H at 15 bohr from a dielectric, m = 1: a lower bound from the local energy, built term by term

An electron is kept in z > 0 by a hard wall, and is at distance b from a nucleus B of charge 1, fixed on the z axis at z = 15. Its distance from B's mirror image A is a. The medium behind the wall gives each charge an image of −0.2 times that charge. E is the lowest level with angular momentum 1 about the z axis. In atomic units, without the constant Coulomb energy between A and B,
  H = −∇²/2 + V, with V = 1/(5a) − 1/b − 1/(20z).
A large variational calculation gives E ≈ −0.121811 (computed), and the continuum for this symmetry starts at −0.00125. The task is to prove a lower bound without a basis set.

Use the prolate spheroidal coordinates λ = (a + b)/30 and μ = (a − b)/30, and let p = λ² − μ², so that λ ≥ 1, 0 ≤ μ ≤ 1 and V = −1/(300λμ) − 4λ/(75p) − 2μ/(25p). The lowest state is unique and has no nodes beyond those that its symmetry forces, so it is χ times a function of λ and μ, where χ = x + iy. As ∇²χ = 0, ∇²(χf) = χΔf, where Δf = ∇²f + 2∇χ·∇f/χ. Then
  |∇λ|² = (λ² − 1)/(225p), |∇μ|² = (1 − μ²)/(225p), ∇λ·∇μ = 0, Δλ = 4λ/(225p), Δμ = −4μ/(225p).

The local energy of φ = χ exp(−S) is
  W = Hφ/φ = V + ΔS/2 − |∇S|²/2.
For any state ψ of this form, integration by parts gives ⟨ψ|H − W|ψ⟩ = ∫|∇ψ − ψ∇φ/φ|²/2 ≥ 0, so E ≥ inf W (Barta's inequality). Here S must be finite inside the region. It may have cusps, but no kink across a surface, which would add a delta function to W. W is concave in the coefficients of S, so optimizing them is a convex problem with one constraint for each configuration, and only a few constraints are active. Adding a multiple of f to S changes W at the rate Δf/2 − ∇S·∇f. It can raise the best bound by at most its coefficient times the sum of these rates, weighted by the active constraints' Lagrange multipliers. Limits are for ε → 0⁺. Where W diverges, the constraint is that its leading coefficient is not negative, and the rates are those of that coefficient. The rates use the printed coefficients. Multipliers and optimized values are only computed. The multipliers add up to 1, apart from those where W diverges, and negligible ones are left out. “Proved” means that W ≥ the bound, with its denominators cleared, was verified rigorously for all configurations by Bernstein subdivision. Proved bounds are rounded down, and the gaps and their percentages come from the bounds and E as printed.

Start with S = αλ + βμ + γ ln(λμ), for which
  W = −γ(λ² − 1)/(450λ²p) − γ(1 − μ²)/(450μ²p) − 1/(300λμ) + 2(α − 6)λ/(225p) − 2(β + 9)μ/(225p) − (γ/λ + α)²(λ² − 1)/(450p) − (1 − μ²)(γ/μ + β)²/(450p).
With γ = −0.13, β = −7.1 and α = 7.9, E ≥ −0.152 is proved, which leaves a gap of 0.030 to the computed E.
At the optimum, the active constraints are:
  (1) λ = 2.4, μ = 0.042 (35 from B): multiplier 0.74
  (2) λ = 1, μ = 0.07 (between A and B, 14 from B): multiplier 0.26
  (3) λ = 1 + ε, μ = 1 (at B): εW → α/225 − β/225 − 1/15, multiplier 3.6
Constraint (2) lies on λ = 1, where
  W = −γ/(450μ²) − 1/(300μ) + 2(α − 6)/(225(1 − μ²)) − 2(β + 9)μ/(225(1 − μ²)) − (γ/μ + β)²/450.

Each new term comes from a scan of simple ones, with constants sized from the variational wave function. Every candidate in turn is added, with all the coefficients roughly optimized, and one is picked by how much of the gap it closes, with a penalty for a long Δf. The other candidates shown are sampled afterwards, favouring those that gain, but leaving out any that beat it or nearly tie. Pairs of the candidates shown are tried too, though some may be skipped. A pair is kept only if it looks clearly better than those tried that include the term picked and have no tiny coefficient. The search also tries dropping a term that it added earlier, or changing any constant in it. These tries are reported only when they are adopted.

Round 1. About 35 candidates are tried for a term δf, including these:
  f = μ²/(0.2 + μ²), Δf = (2(1 − 5μ²)/(0.2 + μ²) + 2(9μ⁴ − 5μ²)/(0.2 + μ²)² + 8(μ⁴ − μ⁶)/(0.2 + μ²)³)/(225p).
  f = 1/λ, Δf = −2(1/λ³ + 1/λ)/(225p).
  f = μ⁴, Δf = 4(3μ² − 7μ⁴)/(225p).
  f = ln(0.5 + λ²), Δf = (2(5λ² − 1)/(0.5 + λ²) + 4(λ² − λ⁴)/(0.5 + λ²)²)/(225p).
  f = ln(1 + λμ), Δf = (μ² − λ²)/(225p(1 + λμ)²).
With all the coefficients optimized again:
  f | rates at (1), (2), (3) | weighted sum | best δ | bound
  μ²/(0.2 + μ²) | 0.0069, 0.045, −0.0012 | 0.012 | 2.1 | −0.1341
  1/λ | 0.0046, −0.0089, −0.0044 | −0.015 | −1.2 | −0.1441
  μ⁴ | 0.000010, 0.00018, −0.018 | −0.065 | −0.36 | −0.1351
  ln(0.5 + λ²) | −0.020, 0.012, 0.0059 | 0.0096 | 2.8 | −0.1440
  ln(1 + λμ) | 0.014, 0.035, 0 | 0.019 | 4.6 | −0.1247
Keep ln(1 + λμ), so that S = αλ + βμ + γ ln(λμ) + δ ln(1 + λμ).
With δ = 4.6, γ = −0.1, β = −9.9 and α = 5.55, E ≥ −0.1247 is proved, which leaves a gap of 0.0029.
At the optimum, the active constraints are:
  (1) λ = 1.25, μ = 1 (on the axis, 3.8 from B): multiplier 0.58
  (2) λ = 1, μ = 0.75 (between A and B, 3.8 from B): multiplier 0.34
  (3) λ = 1, μ = 0.08 (between A and B, 14 from B): multiplier 0.08
Constraint (1) lies on μ = 1, where
  W = −γ/(450λ²) − 1/(300λ) − δ/(450(1 + λ)²) − 2(β + 9)/(225(λ² − 1)) + 2(α − 6)λ/(225(λ² − 1)) − (γ/λ + α + δ/(1 + λ))²/450.

Round 2. About 30 candidates are tried for a term ηf, including these:
  f = 1/(1.5 + μ), Δf = (4μ/(1.5 + μ)² + 2(1 − μ²)/(1.5 + μ)³)/(225p).
  f = μ³, Δf = 2(μ − 3μ³)/(75p).
  f = 1/(0.5 + λ + μ), Δf = (4(μ − λ)/(0.5 + λ + μ)² + 2(λ² − μ²)/(0.5 + λ + μ)³)/(225p).
  f = ln(λ), Δf = (1/λ² + 3)/(225p).
  f = μ²/(3 + λ), Δf = (2(1 − 5μ²)/(3 + λ) − 4λμ²/(3 + λ)² + 2μ²(λ² − 1)/(3 + λ)³)/(225p).
With all the coefficients optimized again:
  f | rates at (1), (2), (3) | weighted sum | best η | bound
  1/(1.5 + μ) | 0.0025, −0.0031, −0.011 | −0.00048 | −4.3 | −0.12272
  μ³ | −0.047, 0.040, 0.0016 | −0.014 | −0.31 | −0.12373
  1/(0.5 + λ + μ) | 0.0041, −0.0071, −0.014 | −0.0012 | −2.5 | −0.12323
  ln(λ) | −0.0123, 0.0203, 0.00895 | 0.00048 | 0.22 | −0.12459
  μ²/(3 + λ) | −0.0066, 0.0070, 0.0023 | −0.0013 | −2.2 | −0.12330
Keep 1/(1.5 + μ), so that S = αλ + βμ + γ ln(λμ) + δ ln(1 + λμ) + η/(1.5 + μ).
With η = −4.3, δ = 1.2, γ = −0.16, β = −8.7 and α = 7.125, E ≥ −0.12275 is proved, which leaves a gap of 0.00094.
At the optimum, the active constraints are:
  (1) λ = 1.244, μ = 0.92 (4.9 from B): multiplier 0.67
  (2) λ = 1, μ = 0.83 (between A and B, 2.6 from B): multiplier 0.28
  (3) λ = 1/ε + 1, μ = 0.21ε (far away): multiplier 0.03
  (4) λ = 1, μ = 0.09 (between A and B, 14 from B): multiplier 0.02

Round 3. About 15 candidates are tried for a term ζf, including these:
  f = μ⁵, Δf = 4(μ³ − 2μ⁵)/(45p).
  f = μ³/λ, Δf = 2(3μ/λ − μ³/λ³ − 10μ³/λ)/(225p).
  f = μ⁴.
  f = ln(2 − μ²), Δf = (2(5μ² − 1)/(2 − μ²) + 4(μ⁴ − μ²)/(2 − μ²)²)/(225p).
  f = μ⁴/λ², Δf = 2(2μ²/λ² − μ⁴/λ⁴ − 5μ⁴/λ²)/(75p).
With all the coefficients optimized again:
  f | rates at (1), (2), (3), (4) | weighted sum | best ζ | bound
  μ⁵ | −0.0082, 0.048, 0, 0.000043 | 0.0079 | 0.012 | −0.12267
  μ³/λ | −0.00027, 0.014, 0, 0.0020 | 0.0038 | 0.17 | −0.12220
  μ⁴ | −0.0088, 0.040, 0, 0.00031 | 0.0053 | 0.022 | −0.12266
  ln(2 − μ²) | 0.0050, −0.019, 0, −0.0053 | −0.0021 | −0.046 | −0.12267
  μ⁴/λ² | 0.0051, 0.013, 0, 0.00031 | 0.0071 | 0.070 | −0.12231
Keep μ³/λ, so that S = αλ + βμ + γ ln(λμ) + δ ln(1 + λμ) + η/(1.5 + μ) + ζμ³/λ.
With ζ = 0.17, η = −5.7, δ = 1.6, γ = −0.14, β = −9.58 and α = 7.013, E ≥ −0.12221 is proved, which leaves a gap of 0.00040.
At the optimum, the active constraints are:
  (1) λ = 1.222, μ = 0.88 (5.1 from B): multiplier 0.826
  (2) λ = 1, μ = 0.8 (between A and B, 3.0 from B): multiplier 0.16
  (3) λ = 1, μ = 0.09 (between A and B, 14 from B): multiplier 0.01
  (4) λ = 1/ε + 1, μ = 0.2ε (far away): W → −α²/450 − γ²/18 − γδ/54 − δ²/648 − γ/18 − δ/648 − 1/60, multiplier 0.004
  (5) λ = 1 + ε, μ = 1 (at B): εW → α/225 − β/225 − 4ζ/225 + 4η/5625 − 1/15, multiplier 0.57

Round 4. About 9 candidates are tried for a term κf, including these:
  f = μ⁵.
  f = 1/λ², Δf = −2(3/λ⁴ + 1/λ²)/(225p).
  f = 1/λ.
  f = ln(0.1 + λ − μ), Δf = (4(λ + μ)/(0.1 + λ − μ) + (μ² − λ²)/(0.1 + λ − μ)²)/(225p).
One more from the sample is left out, because its weighted sum of rates is unreliable.
With all the coefficients optimized again:
  f | rates at (1), (2), (3), (4), (5) | weighted sum | best κ | bound
  μ⁵ | 0.0081, 0.050, 0.000043, 0, −0.022 | 0.0022 | 0.0091 | −0.12218
  1/λ² | 0.0126, −0.0494, −0.0179, 0, −0.00889 | −0.0027 | −0.014 | −0.12218
  1/λ | 0.0069, −0.025, −0.0090, 0, −0.0044 | −0.00090 | −0.035 | −0.12218
  ln(0.1 + λ − μ) | −0.028, 0.013, −0.025, 0, 0.089 | 0.029 | 0.017 | −0.12204
Keep ln(0.1 + λ − μ), so that S = αλ + βμ + γ ln(λμ) + δ ln(1 + λμ) + η/(1.5 + μ) + ζμ³/λ + κ ln(0.1 + λ − μ).
With κ = 0.017, ζ = 0.25, η = −7, δ = 1.42, γ = −0.18, β = −9.782 and α = 7.12, E ≥ −0.12205 is proved, which leaves a gap of 0.00024.

In all, S = 7.12λ − 9.782μ − 0.18 ln(λμ) + 1.42 ln(1 + λμ) − 7/(1.5 + μ) + 0.25μ³/λ + 0.017 ln(0.1 + λ − μ)
gives E ≥ −0.12205. The gap is 0.79% of the first one, and 0.20% of the binding energy. Optimized, all the terms give −0.12204, and leaving out one that was added earlier would give:
  without ln(1 + λμ): −0.1249
  without 1/(1.5 + μ): −0.1238
  without μ³/λ: −0.12264